Temple's bound as a function of the coupling for a perturbed oscillator on the line

A particle on the line has H = −d²/dx² + V with V = x² + gP and P = x⁴ − 4x (ħ²/2m = 1). E₀ is its lowest energy. Enclose E₀ by explicit functions of a small g ≥ 0.

Bounds are rounded outwards (lower ones down, upper ones up). Percentage gaps come from the rounded numbers as printed.

At g = 0, φ = e^(−x²/2) has energy 1 and the next level is 3. As
  P + 3 = x⁴ − 4x + 3 = (x − 1)²[(x + 1)² + 2] ≥ 0
the next level stays at or above 3 − 3g. Averaging over the normalized φ², x is Gaussian with mean 0 and variance 1/2, so ⟨x⟩ = 0, ⟨x²⟩ = 1/2, ⟨x³⟩ = 0, ⟨x⁴⟩ = 3/4, ⟨x⁵⟩ = 0, ⟨x⁶⟩ = 15/8, ⟨x⁷⟩ = 0, ⟨x⁸⟩ = 105/16, ⟨x⁹⟩ = 0, ⟨x¹⁰⟩ = 945/32, ⟨x¹¹⟩ = 0, ⟨x¹²⟩ = 10395/64, ⟨x¹³⟩ = 0, ⟨x¹⁴⟩ = 135135/128 and ⟨x¹⁶⟩ = 2027025/256. Then
  ⟨P⟩ = ⟨x⁴ − 4x⟩ = 3/4
  ⟨P²⟩ = ⟨x⁸ − 8x⁵ + 16x²⟩ = 105/16 + 8 = 233/16
so for g < 8/15, Temple's inequality puts E₀ between η = 1 + 3g/4 and η − 14g²/(2 − 15g/4).

The state ψ = (1 + gh)φ with h = −x⁴/8 − 3x²/8 + 2x + 9/32 has ⟨h⟩ = 0 and cancels the first order, leaving (H − η)ψ = g²Rφ with R = (P − 3/4)h = −x⁸/8 − 3x⁶/8 + 5x⁵/2 + 3x⁴/8 + 3x³/2 − 247x²/32 − 21x/8 − 27/128. Here
  ⟨h²⟩ = ⟨x⁸/64 + 3x⁶/32 − x⁵/2 + 9x⁴/128 − 3x³/2 + 485x²/128 + 9x/8 + 81/1024⟩ = 105/1024 + 45/256 + 27/512 + 485/256 + 81/1024 = 295/128
  ⟨R⟩ = ⟨−x⁸/8 − 3x⁶/8 + 5x⁵/2 + 3x⁴/8 + 3x³/2 − 247x²/32 − 21x/8 − 27/128⟩ = −105/128 − 45/64 + 9/32 − 247/64 − 27/128 = −85/16
  ⟨hR⟩ = ⟨x¹²/64 + 3x¹⁰/32 − 9x⁹/16 + 15x⁸/256 − 15x⁷/8 + 183x⁶/32 + 39x⁵/32 + 6171x⁴/1024 − 449x³/32 − 3759x²/512 − 297x/256 − 243/4096⟩ = 10395/4096 + 2835/1024 + 1575/4096 + 2745/256 + 18513/4096 − 3759/1024 − 243/4096 = 1101/64
  ⟨R²⟩ = ⟨x¹⁶/64 + 3x¹⁴/32 − 5x¹³/8 + 3x¹²/64 − 9x¹¹/4 + 1011x¹⁰/128 + 45x⁹/32 + 6903x⁸/512 − 71x⁷/2 − 8451x⁶/512 − 3351x⁵/128 + 52783x⁴/1024 + 2553x³/64 + 20781x²/2048 + 567x/512 + 729/16384⟩ = 2027025/16384 + 405405/4096 + 31185/4096 + 955395/4096 + 724815/8192 − 126765/4096 + 158349/4096 + 20781/4096 + 729/16384 = 72303/128
So the squared norm is N = 1 + 295g²/128, and the form of H − η is q = 1101g³/64 − 85g²/16. With Δ = 2 − 15g/4, Temple's inequality reads (Δq − g⁴⟨R²⟩)/(ΔN − q) ≤ E₀ − η ≤ q/N while ΔN > q, that is
  (−85g²/8 + 3477g³/64 − 161121g⁴/256)/(2 − 15g/4 + 635g²/64 − 13233g³/512) ≤ E₀ − η ≤ (1101g³/64 − 85g²/16)/(1 + 295g²/128)
Both sides start with the second-order term −85g²/16.

The earlier formula gives the better lower bound at g = 1/7. At three couplings, the best bounds on E₀ and their gap as a share of the second-order term are
g | lower | upper | numerical (uncertified) | size of that term | gap
1/37 | 1.016583 | 1.016736 | 1.016688 | 0.00388 | 3.9%
1/15 | 1.0256 | 1.0317 | 1.0302 | 0.0236 | 26%
1/7 | 0.912 | 1.052 | 1.029 | 0.108 | 130%